Ni¹⁰⁺ with a weaker or stronger exclusion principle

Ni¹⁰⁺ (argon-like nickel) has 18 electrons and a fixed nucleus, with H = Σᵢ(−½∇ᵢ² − 28/rᵢ) + W (continuum, nonrelativistic, atomic units), where W sums 1/rᵢⱼ over 153 pairs. Suppose that the electrons were fermions with g spin states: g = 2 is the real case, and g = 18 has the same lowest energy as bosons. Bound the lowest energy E(g) for g = 1, 2, 4, 5, 6 and 18.

Bounds on energies and on their ratios are rounded outwards (lower ones down, upper ones up). Gaps and percentages come from the printed numbers.

Without W, shell n holds gn² particles at −392/n²:

g | shell populations | Σ 1/(2n²) | E(g) ≥
1 | 1, 4, 9, 4 | 13/8 | −1274.0
2 | 2, 8, 8 | 22/9 | −1916.5
4 | 4, 14 | 15/4 | −2940.0
5 | 5, 13 | 33/8 | −3234.0
6 | 6, 12 | 9/2 | −3528.0
18 | 18 | 9 | −7056.0

Smearing the 18 electrons to Gaussians of width s lowers their repulsion, and their difference from a screening charge (charges q shaped like exp(−r²/a²)) has a positive Coulomb energy. Dropping that square gives Onsager's inequality W ≥ Σᵢu(rᵢ) − D, with u(r) = maxₛ[Σq erf(r/√(a² + s²))/r − 1/(√(2π)s)] and D = ΣΣqq′/√(π(a² + a′²)). That leaves independent electrons, whose lowest levels we add up. This holds for every g, with g(2l + 1) places in each level of −½∇² − 28/r + u.

For g = 1, (q, a) = (1.2, 0.075), (3.2, 0.18), (8.2, 0.44), (5.5, 1.1) gives D ≤ 279.20 and, per electron, the lower bounds 1s −341.26, 2s −58.82, 2p³ −56.48, 3s −17.05, 3p³ −15.94, 3d⁵ −13.76, 4s −7.05, 4p³ −6.59, so E(1) ≥ −730.01 − 279.20 ≥ −1009.3. Hartree–Fock for 1s 2s 2p³ 3s 3p³ 3d⁵ 4s 4p³ gives E(1) ≤ −986.5.

For g = 2, (q, a) = (2, 0.057), (6.8, 0.18), (9, 0.58) gives D ≤ 416.04 (the unrounded sum of self-energies near 28.0, 102, 55.7 and cross terms near 81.3, 34.9, 114) and, per electron, the lower bounds 1s² −317.35, 2s² −48.59, 2p⁶ −44.50, 3s² −13.89, 3p⁶ −12.52, so E(2) ≥ −1101.78 − 416.04 ≥ −1517.9. Hartree–Fock for [Ne] 3s² 3p⁶ gives E(2) ≤ −1470.0.

For g = 4, (q, a) = (1.7, 0.037), (2.3, 0.071), (8.4, 0.19), (5.6, 0.33) gives D ≤ 707.58 and, per electron, the lower bounds 1s⁴ −280.69, 2s⁴ −34.59, 2p¹⁰ −28.66, so E(4) ≥ −1547.72 − 707.58 ≥ −2255.3. Hartree–Fock for 1s⁴ 2s⁴ 2p¹⁰ gives E(4) ≤ −2162.0.

For g = 5, (q, a) = (1.8, 0.033), (3, 0.066), (7.6, 0.19), (5.6, 0.34) gives D ≤ 753.51 and, per electron, the lower bounds 1s⁵ −272.56, 2s⁵ −33.99, 2p⁸ −27.94, so E(5) ≥ −1756.27 − 753.51 ≥ −2509.8. Hartree–Fock for 1s⁵ 2s⁵ 2p⁸ gives E(5) ≤ −2403.9.

For g = 6, (q, a) = (1.9, 0.031), (3.6, 0.062), (6.8, 0.19), (5.7, 0.34) gives D ≤ 805.43 and, per electron, the lower bounds 1s⁶ −264.80, 2s⁶ −33.30, 2p⁶ −27.16, so E(6) ≥ −1951.56 − 805.43 ≥ −2757.0. Hartree–Fock for 1s⁶ 2s⁶ 2p⁶ gives E(6) ≤ −2637.4.

For g = 18, (q, a) = (2.7, 0.025), (9.2, 0.051), (6, 0.1) gives D ≤ 2147.74 (the unrounded sum of self-energies near 116, 662, 144 and cross terms near 493, 177, 555) and, per electron, the lower bounds 1s¹⁸ −158.59, so E(18) ≥ −2854.62 − 2147.74 ≥ −5002.4. Hartree–Fock for 1s¹⁸ gives E(18) ≤ −4669.4. By hand, 18 copies of exp(−ζr) with ζ = 28 − 5 × 17/16 = 22.6875 give −18ζ²/2 ≤ −4632.5.

Each gap, split by evaluating the steps in the determinant, against its exchange and self-interaction energy X (uncertified):

g | gap | gap/upper bound's size | smearing loss | dropped square | the rest | X | gap/X
1 | 22.8 | 2.3% | 8.4 | 14.1 | 0.3 | 43.4 | 0.53
2 | 47.9 | 3.3% | 21.5 | 25.7 | 0.7 | 53.8 | 0.89
4 | 93.3 | 4.3% | 43.1 | 49.0 | 1.2 | 70.6 | 1.3
5 | 105.9 | 4.4% | 48.7 | 55.8 | 1.4 | 73.6 | 1.4
6 | 119.6 | 4.5% | 54.9 | 63.1 | 1.6 | 77.0 | 1.6
18 | 333.0 | 7.1% | 139.9 | 188.2 | 4.9 | 123 | 2.7

Thomas–Fermi theory would make E proportional to g^(2/3), which ratios of the bounds can test.

g | (g/2)^(2/3) | E(g)/E(2), certified | that scaling is
1 | 0.630 | 0.649 to 0.687 | too small
4 | 1.587 | 1.424 to 1.535 | too large
5 | 1.842 | 1.583 to 1.708 | too large
6 | 2.080 | 1.737 to 1.876 | too large
18 | 4.327 | 3.076 to 3.403 | too large

So the exclusion principle costs Ni¹⁰⁺ between 3151.5 and 3532.4 hartree.